13 + 8 unequal charges on the sphere S² with the Coulomb repulsion 1/r

21 classical particles lie on the unit sphere in ℝ³: 13 of kind A with charge q = 1 and 8 of kind B with charge q = 4. A pair at chord distance r has the energy qq′ times 1/r. Enclose the lowest total energy E₀.

Bounds are rounded outwards (lower ones down, upper ones up). Unless stated otherwise, gaps come from the printed bounds.

With t = x·y = 1 − r²/2, two unit charges have f(t) = 1/(2 − 2t)^(1/2). The zonal polynomials of S² are P₁ = t, P₂ = (3t² − 1)/2, P₃ = (5t³ − 3t)/2, P₄ = (35t⁴ − 30t² + 3)/8, … By the addition theorem, Σ_ij z_i z_j P_k(t_ij) ≥ 0 for any weights z.

First take z = q. Then any h = Σ c_k P_k ≤ f with c₁, c₂, … ≥ 0 gives E₀ ≥ [2025c₀ − 141h(1)]/2, as Σq = 45 and Σq² = 141. That is the Delsarte–Yudin problem for M = 675/47 ≈ 14.362 equal particles. If their low multipoles vanished, a particle's partners would have Σ t^j = M⟨t^j⟩ − 1, with the uniform average ⟨t^j⟩, that is −1, 3.7872, −1, 1.8723, −1, 1.0517, … The best h of degree m touches f at the nodes t of their Gauss or Radau rule, with weights w, and proves 70.5 Σ w f. The table uses the unrounded t and w.
m | t (w) | f(t) | lower bound
1 | −0.075 (13.36) | 0.6820 | 642.4
2 | −1 (3.27), 0.225 (10.09) | 0.5000, 0.8035 | 686.8
3 | −0.624 (6.41), 0.431 (6.96) | 0.5549, 0.9374 | 710.2
4 | −1 (1.34), −0.394 (6.38), 0.507 (5.64) | 0.5000, 0.5988, 1.007 | 717.1
5 | −0.848 (2.78), −0.247 (5.5), 0.535 (5.08) | 0.5202, 0.6333, 1.037 | 718.84

A single h touches f at the same t for all pairs, whatever their charges. Instead give pairs of the kinds a and b their own h_ab = c_ab + Σ G_k[a, b] P_k ≤ f. If the matrices G_k are positive semidefinite, each multipole term T_k = ½ Σ_ij q_i q_j G_k[a_i, a_j] P_k(t_ij) is nonnegative, and E is a constant plus Σ_pairs qq′(f − h_ab) + Σ T_k. A certificate of degree 4, checked in interval arithmetic, is
h_AA = 0.85199 + 0.6338 P₁ + 0.4231 P₂ + 0.2692 P₃ + 0.1279 P₄
h_AB = 0.84526 + 0.5702 P₁ + 0.3366 P₂ + 0.1685 P₃ + 0.0568 P₄
h_BB = 0.82739 + 0.513 P₁ + 0.2679 P₂ + 0.1076 P₃ + 0.0253 P₄
The G_k pass an exact positivity test, with determinants 1.1×10⁻⁵, 4.9×10⁻⁵, 0.00057, 9.6×10⁻⁶. The constant is qq′c_ab for each pair, less ½q² Σ_k G_k[a, a] for each particle:
E₀ ≥ 78 × 0.85199 + 416 × 0.84526 + 448 × 0.82739 − 6.5 × 1.454 − 64 × 0.9138 = 720.8199.

Semidefinite programs give the best certificates. The middle columns are the dual optimum's nearest shell with at least 0.05 partners, as t (partners), and are uncertified.
degree | A around A | A around B | B around B | lower bound | seconds
1 | 0.025 (12) | −0.045 (13) | −0.12 (7) | 642.9 | 0.07
2 | 0.364 (9.99) | 0.267 (9.33) | 0.156 (5.47) | 687.9 | 0.07
4 | 0.711 (5.97) | 0.563 (4.6) | 0.385 (3.61) | 720.88 | 0.1
6 | 0.811 (3.04) | 0.619 (4.52) | 0.374 (3.35) | 725.53 | 0.2
8 | 0.822 (1.66) | 0.647 (4.95) | 0.393 (2.44) | 726.555 | 0.3
13 | 0.818 (1.31) | 0.654 (5.09) | 0.416 (1.87) | 726.806 | 0.6
22 | 0.817 (1.32) | 0.654 (5.09) | 0.416 (1.86) | 726.807 | 0.9

The best of 800 numerical descents (point group C1) has its nearest pairs in these ranges (up to four in a row).
pairs | t (partners) | energy of all such pairs
A around A | 0.85 to 0.73 (2.15), 0.53 to 0.35 (1.85), 0.27 to 0.15 (0.92), 0.08 to −0.18 (3.23) | 67.1383
A around B | 0.71 to 0.58 (4.13), 0.39 (0.13), 0.24 to 0.04 (2.13), −0.11 to −0.49 (4) | 337.8275
B around B | 0.45 to 0.38 (2.25), 0.28 (0.25), 0.03 to −0.11 (1.75), −0.21 (0.25) | 322.2093
So 726.807 ≤ E₀ ≤ 727.176. Relative to the correlation energy (the 214.8 saved over random positions), the gap is 3.9% with a single h of degree 5, and with matrices 39% at degree 1, 18% at 2, 2.9% at 4, 0.77% at 6, 0.29% at 8, 0.17% at 13 and 0.17% at 22.

From unrounded values, the last gap comes from T₁ (16%), f − h on AB pairs (16%), T₂ (12%), f − h on AA pairs (7%) and other terms, each no larger (49% in all). In the degree-22 certificate, the top eigenvectors of G₁, G₂, …, times the charges, weight a B 3.42, 2.87, 2.23, 1.52, 0.77, 0.01, −0.72, −1.36 times as much as an A, against the charge ratio 4.